Building Bazley's bound for ¹A₁, ³A₁ and ³B₂ in LiH₃⁴⁺ (triangle with a long tail, R = 1.5 bohr)

Two electrons move in the continuum around fixed nuclei: H(1), H(2) and H(3) form an equilateral triangle of side R, and Li is a distance 2R beyond H(3), on the line from the triangle's centre, where R = 1.5. In atomic units Ĥ = h₁ + h₂ + 1/r₁₂, with h = −∇²/2 − 1/r_H(1) − 1/r_H(2) − 1/r_H(3) − 3/r_Li. Energies omit the nuclear repulsion, 3·1/1.5 + 3/3 + 2·3/4.364 ≈ 4.375. The point group is C2v, with H(1) at (0, 0.75, −2.37), H(2) at (0, −0.75, −2.37), H(3) at (0, 0, −1.07) and Li at (0, 0, 1.93). In each of the sectors ¹A₁ (totally symmetric), ³A₁ and ³B₂ (transforming like y), the levels are E₀ ≤ E₁ ≤ …, with each multiplet counted once. Which configurations carry the lower bound on E₀?

Bounds are rounded outwards (lower ones down, upper ones up). Gaps and percentages come from the printed numbers.

The states of h below −0.93 are counted by the eigenvalues above 1 of its Birman–Schwinger kernel. Expanding that in 2024 Sturmians, with a bound on the rest, shows that eigenvalue number 24 is at most 0.994, so there are only 23: 11×a₁ + 5×b₂ + 5×b₁ + 2×a₂. Gaussian orbitals |i⟩ approximate those, and 3×a₁ + 2×b₂ + b₁ more, marked °, allow for correlation. Bounds on their residuals prove h ≥ Σ eᵢ|i⟩⟨i| − 0.93(1 − P), where P projects on all 29. These are the main ones used below, with their radius about the centre of charge, their mean inverse distance from each kind of centre (which shows where they sit) and their e:

orbital | √⟨r²⟩ | ⟨1/r_H(1)⟩ | ⟨1/r_H(3)⟩ | ⟨1/r_Li⟩ | e
1a₁ | 2.01 | 0.23 | 0.33 | 3.00 | −5.296
2a₁ | 2.03 | 0.87 | 1.10 | 0.29 | −2.864
3a₁ | 1.96 | 0.54 | 0.62 | 0.56 | −2.226
1b₂ | 2.38 | 0.44 | 0.47 | 0.54 | −1.954
2b₂ | 2.6 | 0.60 | 0.49 | 0.48 | −1.834
4a₁ | 3.0 | 0.30 | 0.42 | 0.69 | −1.759
5a₁ | 2.7 | 0.45 | 0.63 | 0.60 | −1.741
6a₁ | 3.1 | 0.39 | 0.44 | 0.33 | −1.360
3b₂ | 2.8 | 0.44 | 0.42 | 0.41 | −1.318
4b₂ | 4.1 | 0.25 | 0.29 | 0.31 | −1.097
12a₁° | 2.1 | 0.54 | 0.78 | 1.38 | −0.767
7b₂° | 2.8 | 0.26 | 0.32 | 1.32 | −0.446
13a₁° | 3.0 | 0.52 | 0.77 | 1.68 | −0.299
14a₁° | 3.2 | 0.32 | 0.48 | 1.47 | −0.136

Without repulsion a configuration has its bare energy, the sum of its e. A state with an electron outside P is only known to lie above −5.296 − 0.93 = −6.226, a ceiling on every bound from these orbitals. Bazley's projection restores part of the repulsion: by Cauchy–Schwarz, 1/r₁₂ is at least the operator that is (Q r₁₂ Q)⁻¹ on a set Q of configurations and 0 elsewhere, so that replacement lowers every level. A bound is set either by an eigenvalue of the matrix inside Q or by something left outside. Q starts from the lowest configuration. Each later step adds the lowest one outside if that holds the bound down, and otherwise the one that gains most at that step. The first few give a certificate: with their bare energies D on a diagonal and a rounded matrix M ≥ Q r₁₂ Q, completing squares in D + M⁻¹ − x leaves as many negative ones as there are eigenvalues below x. That is done with the exact M⁻¹ and shown rounded, without terms under 0.0005, and rounding M and x can leave it a little below the table's row for the same configurations. The conclusions use each table's last row, and not these short certificates.

¹A₁ has 14·15/2 (a₁⊗a₁) + 7·8/2 (b₂⊗b₂) + 6·7/2 (b₁⊗b₁) + 2·3/2 (a₂⊗a₂) = 157 configurations. From above, 128 correlated Gaussians give −8.8681, which leaves 1.7239 to recover from bare (1a₁)².

added to Q | its bare energy | bound set by | E₀ ≥ | recovered
(1a₁)² | −5.296 − 5.296 = −10.592 | Q's matrix | −9.222 | 79.5%
1a₁ 4a₁ | −5.296 − 1.759 = −7.055 | Q's matrix | −9.199 | 80.8%
1a₁ 13a₁° | −5.296 − 0.299 = −5.595 | Q's matrix | −9.185 | 81.6%
1a₁ 12a₁° | −5.296 − 0.767 = −6.063 | Q's matrix | −9.163 | 82.9%
1a₁ 3a₁ | −5.296 − 2.226 = −7.522 | Q's matrix | −9.145 | 83.9%
1a₁ 6a₁ | −5.296 − 1.360 = −6.656 | Q's matrix | −9.131 | 84.7%
1a₁ 14a₁° | −5.296 − 0.136 = −5.432 | Q's matrix | −9.115 | 85.7%
all 157 |  | Q's matrix | −9.025 | 90.9%

For the first three, with x = −9.189:

rows of M | rows of M⁻¹, to four decimals | diagonal of D + M⁻¹ − x
0.731  −0.185  −0.126 | 1.4112  0.1206  0.0738 | 0.0082
−0.185  2.339  −0.285 | 0.1206  0.4431  0.0492 | 2.5771
−0.126  −0.285  2.877 | 0.0738  0.0492  0.3557 | 3.9497

The quadratic form is about 3.950(v₃ + 0.019v₁ + 0.012v₂)² + 2.576(v₂ + 0.046v₁)² + 0.0013v₁². Outside Q nothing is below 1a₁ 2a₁ at −8.160, so E₀ ≥ −9.189, against the table's −9.185.

³A₁ has 14·13/2 (a₁⊗a₁) + 7·6/2 (b₂⊗b₂) + 6·5/2 (b₁⊗b₁) + 2·1/2 (a₂⊗a₂) = 128 configurations. From above, 256 correlated Gaussians give −7.8676, which leaves 0.2924 to recover from bare 1a₁ 2a₁.

added to Q | its bare energy | bound set by | E₀ ≥ | recovered
1a₁ 2a₁ | −5.296 − 2.864 = −8.160 | Q's matrix | −7.888 | 93.0%
1a₁ 3a₁ | −5.296 − 2.226 = −7.522 | Q's matrix | −7.881 | 95.4%
2a₁ 5a₁ | −2.864 − 1.741 = −4.605 | Q's matrix | −7.880 | 95.8%
1a₁ 5a₁ | −5.296 − 1.741 = −7.037 | Q's matrix | −7.880 | 95.8%
2a₁ 14a₁° | −2.864 − 0.136 = −3.000 | Q's matrix | −7.879 | 96.1%
1a₁ 4a₁ | −5.296 − 1.759 = −7.055 | Q's matrix | −7.879 | 96.1%
2a₁ 3a₁ | −2.864 − 2.226 = −5.090 | Q's matrix | −7.879 | 96.1%
all 128 |  | Q's matrix | −7.877 | 96.8%

For the first three, with x = −7.882:

rows of M | rows of M⁻¹, to four decimals | diagonal of D + M⁻¹ − x
3.68  −0.71  −0.19 | 0.2872  0.0755  0.0166 | 0.0092
−0.71  2.70  0.00 | 0.0755  0.3902  0.0044 | 0.7502
−0.19  0.00  3.28 | 0.0166  0.0044  0.3058 | 3.5828

The quadratic form is about 3.583(v₃ + 0.005v₁ + 0.001v₂)² + 0.750(v₂ + 0.101v₁)² + 0.0015v₁². Outside Q nothing is below 1a₁ 4a₁ at −7.055, so E₀ ≥ −7.882, against the table's −7.880.

³B₂ has 14·7 (a₁⊗b₂) + 6·2 (b₁⊗a₂) = 110 configurations. From above, 256 correlated Gaussians give −6.9291, which leaves 0.3209 to recover from bare 1a₁ 1b₂.

added to Q | its bare energy | bound set by | E₀ ≥ | recovered
1a₁ 1b₂ | −5.296 − 1.954 = −7.250 | 1a₁ 2b₂ | −7.130 | 37.4%
1a₁ 2b₂ | −5.296 − 1.834 = −7.130 | Q's matrix | −6.946 | 94.7%
1a₁ 4b₂ | −5.296 − 1.097 = −6.393 | Q's matrix | −6.944 | 95.4%
1a₁ 3b₂ | −5.296 − 1.318 = −6.614 | Q's matrix | −6.943 | 95.7%
1b₂ 5a₁ | −1.954 − 1.741 = −3.695 | Q's matrix | −6.942 | 96.0%
2b₂ 5a₁ | −1.834 − 1.741 = −3.575 | Q's matrix | −6.942 | 96.0%
1a₁ 7b₂° | −5.296 − 0.446 = −5.742 | Q's matrix | −6.942 | 96.0%
all 110 |  | Q's matrix | −6.940 | 96.6%

For the first three, with x = −6.945:

rows of M | rows of M⁻¹, to four decimals | diagonal of D + M⁻¹ − x
2.69  −1.15  −0.43 | 0.4465  0.1579  0.0455 | 0.1415
−1.15  3.24  0.04 | 0.1579  0.3645  0.0131 | 0.1795
−0.43  0.04  4.08 | 0.0455  0.0131  0.2498 | 0.8018

The quadratic form is about 0.802(v₃ + 0.057v₁ + 0.016v₂)² + 0.179(v₂ + 0.877v₁)² + 0.0012v₁². Outside Q nothing is below 1a₁ 3b₂ at −6.614, so E₀ ≥ −6.945, against the table's −6.944. Ignoring everything outside Q, 1a₁ 1b₂ alone, with its own ⟨r₁₂⟩, would give the false −7.250 + 1/2.685 ≈ −6.878. Using only M's diagonal would give −6.878, which is 0.0511 above the upper bound.

Taking out of the full Q every configuration with an orbital of one symmetry lowers the bounds by:

orbitals | ¹A₁ | ³A₁ | ³B₂
a₁ | 1.567 (to bare (1a₁)²) | 0.283 (to bare 1a₁ 2a₁) | 0.310 (to bare 1a₁ 1b₂)
b₂ | 0.017 | under 0.001 | 0.310 (to bare 1a₁ 1b₂)
b₁ | 0.017 | under 0.001 | under 0.001
a₂ | under 0.001 | under 0.001 | under 0.001

The full bounds took 32 s. In the vector that attains each (uncertified), the slack comes from the projected repulsion and from replacing h by e. Those two parts reach from the unrounded bound up to that vector's own true energy, and so need not add up to the gap to the Gaussians' upper bound. That gap is also given relative to the ionization energy (the ion's ground energy, from a separate trial function, less this level's upper bound: −5.293 + 8.868 = 3.575 for ¹A₁, −5.293 + 7.867 = 2.574 for ³A₁, −5.293 + 6.929 = 1.636 for ³B₂).

sector | leading weights | true − projected repulsion | ⟨h₁ + h₂⟩ − bare | gap
¹A₁ | (1a₁)² 0.979, 1a₁ 4a₁ 0.0074, 1a₁ 3a₁ 0.0038 | 1.6405 − 1.4842 = 0.1563 | 0.0217 | 0.1569 (4.4%)
³A₁ | 1a₁ 2a₁ 0.989, 1a₁ 3a₁ 0.0096, 1a₁ 5a₁ 0.00015 | 0.2768 − 0.2764 = 0.0004 | 0.0089 | 0.0094 (0.37%)
³B₂ | 1a₁ 1b₂ 0.567, 1a₁ 2b₂ 0.429, 1a₁ 3b₂ 0.0023 | 0.2579 − 0.2559 = 0.0020 | 0.0093 | 0.0109 (0.67%)